Building the Kantorovich potential of five dipoles on 10 sites of a square lattice

A finite lattice model has five dipoles, at most one per site. The sites are A (0,0), B (1,0), C (2,0), D (1,1), E (2,1), F (3,1), G (4,1), H (1,2), J (2,2), K (3,2):

  A B C
    D E F G
    H J K

The dipolar pair energy 400/r³ is rounded to w = 400, 141, 50, 36, 18, 15, 13, 9, 6 at squared distances r² = 1, 2, 4, 5, 8, 9, 10, 13, 17. The mean occupations are ρ = A 0.2, B 0.2, C 0.2, D 0.7, E 0.7, F 0.7, G 0.7, H 0.55, J 0.55, K 0.5. A plan is a mixture of configurations (lists of occupied sites) with these means, and V is the least mean repulsion of any plan. No quantum state with these occupations has less.

The pair energies are
    B   C   D   E   F   G   H   J   K
A 400  50 141  36  13   6  36  18   9
B     400 400 141  36  13  50  36  18
C         141 400 141  36  36  50  36
D             400  50  15 400 141  36
E                 400  50 141 400 141
F                     400  36 141 400
G                          13  36 141
H                             400  50
J                                 400

Given any potential u on the sites, call a configuration's repulsion minus its sum of u its net energy. If c is the lowest of the 252 net energies, averaging gives V ≥ c + Σ u_i ρ_i. Start from the Hartree potential Σ_{j≠i} w_ij ρ_j, rounded: u = A 261, B 629, C 658, D 777, E 1078, F 930, G 434, H 682, J 943, K 763. The lowest is BEGHK, with c = 758 − 629 − 1078 − 434 − 682 − 763 = −2828, so V ≥ −2828 + 3838.15 = 1010.15.

If every lowest configuration has at most k dipoles in a set S, but ρ(S) > k, raising u on S by δ gains δ(ρ(S) − k), until a fuller configuration ties. Each step scans many sets for an S with a large gain. It lists the configurations that are lowest, then one that ties with them soonest and its present net energy.
1. S = DEFGHJ has ρ = 3.9 but gets 3 from BEGHK. CDFGJ has 4 there, at 1151 − 658 − 777 − 930 − 434 − 943 = −2591, so δ = 237. Now u = (261, 629, 658, 1014, 1315, 1167, 671, 919, 1180, 763), c = −3539, V ≥ 1223.45.
2. S = ADEFGHJK has ρ = 4.6 but gets 4 from BEGHK, CDFGJ. ADFGJ has 5 there, at 961 − 261 − 1014 − 1167 − 671 − 1180 = −3332, so δ = 207. Now u = (468, 629, 658, 1221, 1522, 1374, 878, 1126, 1387, 970), c = −4367, V ≥ 1347.65.
3. S = ABCDEFHJK has ρ = 4.3 but gets 4 from ADFGJ, BEGHK, CDFGJ. BEFHJ has 5 there, at 1781 − 629 − 1522 − 1374 − 1126 − 1387 = −4257, so δ = 110. Now u = (578, 739, 768, 1331, 1632, 1484, 878, 1236, 1497, 1080), c = −4807, V ≥ 1380.65.
4. S = DEFK has ρ = 2.6 but gets 2 from ADFGJ, BEFHJ, BEGHK, CDFGJ. DEFGJ has 3 there, at 2033 − 1331 − 1632 − 1484 − 878 − 1497 = −4789, so δ = 18. Now u = (578, 739, 768, 1349, 1650, 1502, 878, 1236, 1497, 1098), c = −4843, V ≥ 1391.45.
5. S = CDEFHK has ρ = 3.35 but gets at most 3 from ADFGJ, BEFHJ, BEGHK, CDFGJ, DEFGJ. DEGHK has 4 there, at 1387 − 1349 − 1650 − 878 − 1236 − 1098 = −4824, so δ = 19. Now u = (578, 739, 787, 1368, 1669, 1521, 878, 1255, 1497, 1117), c = −4900, V ≥ 1398.1.
6. S = JK has ρ = 1.05 but gets 1 from BEFHJ, BEGHK, CDFGJ, DEFGJ, DEGHK. DEGJK has 2 there, at 1760 − 1368 − 1669 − 878 − 1497 − 1117 = −4769, so δ = 131. Now u = (578, 739, 787, 1368, 1669, 1521, 878, 1255, 1628, 1248), c = −5031, V ≥ 1404.65.
7. S = FK has ρ = 1.2 but gets 1 from BEFHJ, BEGHK, CDFGJ, DEFGJ, DEGHK, DEGJK. BEFHK has 2 there, at 1413 − 739 − 1669 − 1521 − 1255 − 1248 = −5019, so δ = 12. Now u = (578, 739, 787, 1368, 1669, 1533, 878, 1255, 1628, 1260), c = −5043, V ≥ 1407.05.
8. S = ABDFGHJK has ρ = 4.1 but gets 4 from BEFHJ, BEFHK, BEGHK, CDFGJ, DEFGJ, DEGHK, DEGJK. DFGHJ has 5 there, at 1632 − 1368 − 1533 − 878 − 1255 − 1628 = −5030, so δ = 13. Now u = (591, 752, 787, 1381, 1669, 1546, 891, 1268, 1641, 1273), c = −5095, V ≥ 1408.35.
9. S = ABD has ρ = 1.1 but gets 1 from BEFHJ, BEFHK, BEGHK, CDFGJ, DEFGJ, DEGHK, DEGJK, DFGHJ. ADFGJ has 2 there, at 961 − 591 − 1381 − 1546 − 891 − 1641 = −5089, so δ = 6. Now u = (597, 758, 787, 1387, 1669, 1546, 891, 1268, 1641, 1273), c = −5101, V ≥ 1408.95.
10. S = ACE has ρ = 1.1 but gets at most 1 from ADFGJ, BEFHJ, BEFHK, BEGHK, CDFGJ, DEFGJ, DEGHK, DEGJK, DFGHJ. ADEFJ has 2 there, at 1740 − 597 − 1387 − 1669 − 1546 − 1641 = −5100, so δ = 1. Now u = (598, 758, 788, 1387, 1670, 1546, 891, 1268, 1641, 1273), c = −5102, V ≥ 1409.05.

The lowest configurations can now be mixed into ρ, and such a plan attains the bound:
probability | configuration | repulsion | sum of u
0.25 | DEGHK | 400 + 15 + 400 + 36 + 50 + 141 + 141 + 13 + 141 + 50 = 1387 | 6489
0.2 | BEFHK | 141 + 36 + 50 + 18 + 400 + 141 + 141 + 36 + 400 + 50 = 1413 | 6515
0.2 | CDFGJ | 141 + 141 + 36 + 50 + 50 + 15 + 141 + 400 + 141 + 36 = 1151 | 6253
0.1 | ADFGJ | 141 + 13 + 6 + 18 + 50 + 15 + 141 + 400 + 141 + 36 = 961 | 6063
0.1 | AEFHJ | 36 + 13 + 36 + 18 + 400 + 141 + 400 + 36 + 141 + 400 = 1621 | 6723
0.1 | DEFGJ | 400 + 50 + 15 + 141 + 400 + 50 + 400 + 400 + 141 + 36 = 2033 | 7135
0.05 | DEGJK | 400 + 15 + 141 + 36 + 50 + 400 + 141 + 36 + 141 + 400 = 1760 | 6862
Hence V = 0.25·1387 + 0.2·1413 + 0.2·1151 + 0.1·961 + 0.1·1621 + 0.1·2033 + 0.05·1760 = 1409.05, which is 510.65 below the mean field, Σ_{i<j} w_ij ρ_i ρ_j = 1919.7. Relative to that 510.65, the gap was 78% initially, 12% after step 2, 2.1% after step 5, 0.14% after step 8 and 0.020% after step 9.

Since c doesn't depend on ρ, the same u is a tangent bound for every other density:
charge moved | tangent bound | exact | an optimal plan
0.05 from A to D | 1409.05 + 0.05·789 = 1448.5 | 1448.55 | 0.25 DEGHK + 0.2 BEFHK + 0.2 CDFGJ + 0.1 DEFGJ + 0.05 ADEFJ + 0.05 ADFGJ + 0.05 AEFHJ + 0.05 DEGJK + 0.05 DFGHJ
0.15 from H to E | 1409.05 + 0.15·402 = 1469.35 | 1494.7 | 0.25 DEFGJ + 0.15 CDFGJ + 0.1 ADEFJ + 0.1 AEFHK + 0.1 BEFHK + 0.1 BEGHK + 0.1 DEGHK + 0.05 CDEGK + 0.05 DEGJK
0.4 from K to B | 1409.05 − 0.4·515 = 1203.05 | 1387.35 | 0.2 BDEGJ + 0.2 BEFGH + 0.1 ACDFJ + 0.1 BDFGJ + 0.1 BEGHK + 0.1 CDFHJ + 0.1 DEFGH + 0.05 ADEFH + 0.05 ADEFJ
0.6 from E to C | 1409.05 − 0.6·882 = 879.85 | 1026.3 | 0.3 CDFGJ + 0.15 CDGHK + 0.1 ACDFJ + 0.1 ACFHK + 0.1 BEGHK + 0.1 BFGHJ + 0.1 CDFHK + 0.05 CDGJK